Is there a gap in a qubit chain with the moves 0001 ↔ 0100, 0010 ↔ 1000 and 0011 ↔ 0110?

Each site of an infinite chain has the states |0⟩, |1⟩, and H = Σhᵢ, where hᵢ acts on 4 consecutive sites as P₁ + P₂ + P₃ + P₄, with orthogonal projectors on
P₁: 3|0001⟩ − |0100⟩
P₂: |0010⟩ + |1000⟩
P₃: 3|0011⟩ − |0110⟩
P₄: |0111⟩
Bound Δ, the infimum of the positive spectrum over all finite defects and domain walls between zero-energy states.

All bounds are rounded outwards (lower ones down, upper ones up). The percentage width comes from the printed bounds, as does the percentage after “at least”, which is rounded down.

The moves conserve the count N(1). Up to period 3, the repeating patterns on which no term acts are 0, 1 and 01.

Upper bounds. H maps a finite defect in such patterns only to other shapes and positions of it, and any positive level among these is at least Δ (z is the Bloch phase per step, tried at ±1). A search of hundreds of defects for low levels gave these examples:
- …000 1 000… only hops, in steps of 2. On it 5H = 10 + z + z⁻¹. At z = −1 this is 8/5.
- …111 00 111… and …111 0110 111… form a closed class, which stays in place. On it 10H = [[19,−3], [−3,11]]. Here the lowest level is 1.
- …111 01 1010… and …111 0011 1010… form a closed class, which stays in place. On it 10H = [[1,−3], [−3,19]]. Here the lowest level is (10 − 3√10)/10 ≤ 0.0513168.

On 5 sites, h₁+h₂ splits the strings on which it acts into connected classes. Those with the lowest nonzero levels are:
00001 00100 10000: [[9,−3,0], [−3,6,5], [0,5,5]]/10, characteristic polynomial x(20x² − 40x + 19), eigenvalues 0, (10 − √5)/10, (10 + √5)/10
00010 01000: [[7,1], [1,3]]/5, characteristic polynomial 5x² − 10x + 4, eigenvalues (5 − √5)/5, (5 + √5)/5
00011 00110 01001 01100: [[18,−3,−3,0], [−3,10,0,−3], [−3,0,1,0], [0,−3,0,1]]/10, characteristic polynomial x(x − 1)(10x² − 20x + 1), eigenvalues 0, (10 − 3√10)/10, 1, (10 + 3√10)/10
00101 10001 10100: [[5,5,0], [5,14,−3], [0,−3,1]]/10, characteristic polynomial x(20x² − 40x + 11), eigenvalues 0, (10 − 3√5)/10, (10 + 3√5)/10
00111 01101: [[19,−3], [−3,1]]/10, characteristic polynomial 10x² − 20x + 1, eigenvalues (10 − 3√10)/10, (10 + 3√10)/10

On 7 sites, h₁+h₂+h₃+h₄ has these lowest classes:
the 18 strings connected to 0000111: eigenvalues 0.00238, 0.0399, 0.0493, 0.310, …
the 9 strings connected to 0001011: eigenvalues 0.00923, 0.0621, 0.268, 1.01, …
0001111 0011011 0011110 0100111 0101101 0110011 0110110: [[28,−3,0,−3,0,0,0], [−3,10,0,0,0,−3,0], [0,0,19,0,0,0,−3], [−3,0,0,20,−3,0,0], [0,0,0,−3,1,0,0], [0,−3,0,0,0,10,−3], [0,0,−3,0,0,−3,2]]/10, eigenvalues 0.0463, 0.0530, 0.736, 1.31, …
0010101 1000101 1010001 1010100: [[5,5,0,0], [5,19,2,0], [0,2,15,−3], [0,0,−3,1]]/10, characteristic polynomial 25x⁴ − 100x³ + 114x² − 31x + 1, eigenvalues 0.0372, 0.337, 1.50, 2.12
0010111 1000111 1001101 1010011 1010110 1011001: [[15,5,0,0,0,0], [5,33,−3,−3,0,0], [0,−3,10,0,0,−3], [0,−3,0,10,−3,0], [0,0,0,−3,1,0], [0,0,−3,0,0,1]]/10, characteristic polynomial (x − 1)(100x² − 110x + 1)(100x³ − 490x² + 491x − 2), eigenvalues 0.00409, (11 − 3√13)/20, 1, (11 + 3√13)/20, …

Lower bounds. Let εₘ be the least nonzero level of m consecutive terms with open ends. Terms more than 3 apart commute, so their products are ≥ 0, and ‖h‖ ≤ 1. Squaring the block and adding its translates, as Knabe did, then gives Δ ≥ (mεₘ − 3²)/(m − 3), which no length below makes positive. More flexibly, a semidefinite program makes Σᵢⱼhᵢhⱼ/(m − |i − j|) − γΣhᵢ/m + Y⊗1 − 1⊗Y ≥ 0 on the block, where Y acts on the excited states of m − 1 terms, within each class of strings that they connect. Over all translates Y cancels and only distant products are missing, so H² ≥ γH and Δ ≥ γ.
m | largest matrix | εₘ ≥ | in the class of | unknowns in Y | γ | seconds
4 | 18 | 0.00238 | 0000111 | 116 | fails (≈ −0.32) | 0.09
5 | 34 | 0.00238 | 00001111 | 449 | 0.0411 | 0.6
6 | 60 | 0.00238 | 000011111 | 1725 | 0.0513166 | 3
7 | 100 | 0.00238 | 0000111111 | – | not run | 0.09
8 | 200 | 0.00238 | 00001111111 | – | not run | 0.2

What mattered at m = 6. Each version of that inequality is limited by a worst block state (uncertified), whose products at distance 0, 1, … add up to about the best γ, in units of its energy. With Y = 0 it has ≈0, 1, 47, 2, 4, 46% of its energy on successive terms, whereas Y forces equal shares.
version | % of its energy in the leading parts of h | products by distance | γ
Y = 0 | P₂: 46, P₄: 44, P₃: 6, P₁: 4 | 1.000, −0.031, −0.143, −1.287, ≈0, ≈0 | none
no products beyond distance 3 | P₂: 59, P₄: 20, P₁: 18, P₃: 3 | 1.000, −0.350, −0.185, −0.470 | none
full | P₃: 50, P₄: 50 | 1.0000, −0.9487, ≈0, ≈0, ≈0, ≈0 | 0.0513166

So 0.0513166 ≤ Δ ≤ 0.0513168, a width of under 0.001% of the upper bound. The level ε₈ ≤ 0.00239, with ≈0, ≈0, ≈0, ≈0, 6, 10, 51, 33% of its energy on successive terms, lies at least 95% below Δ: the ends put it inside the bulk gap.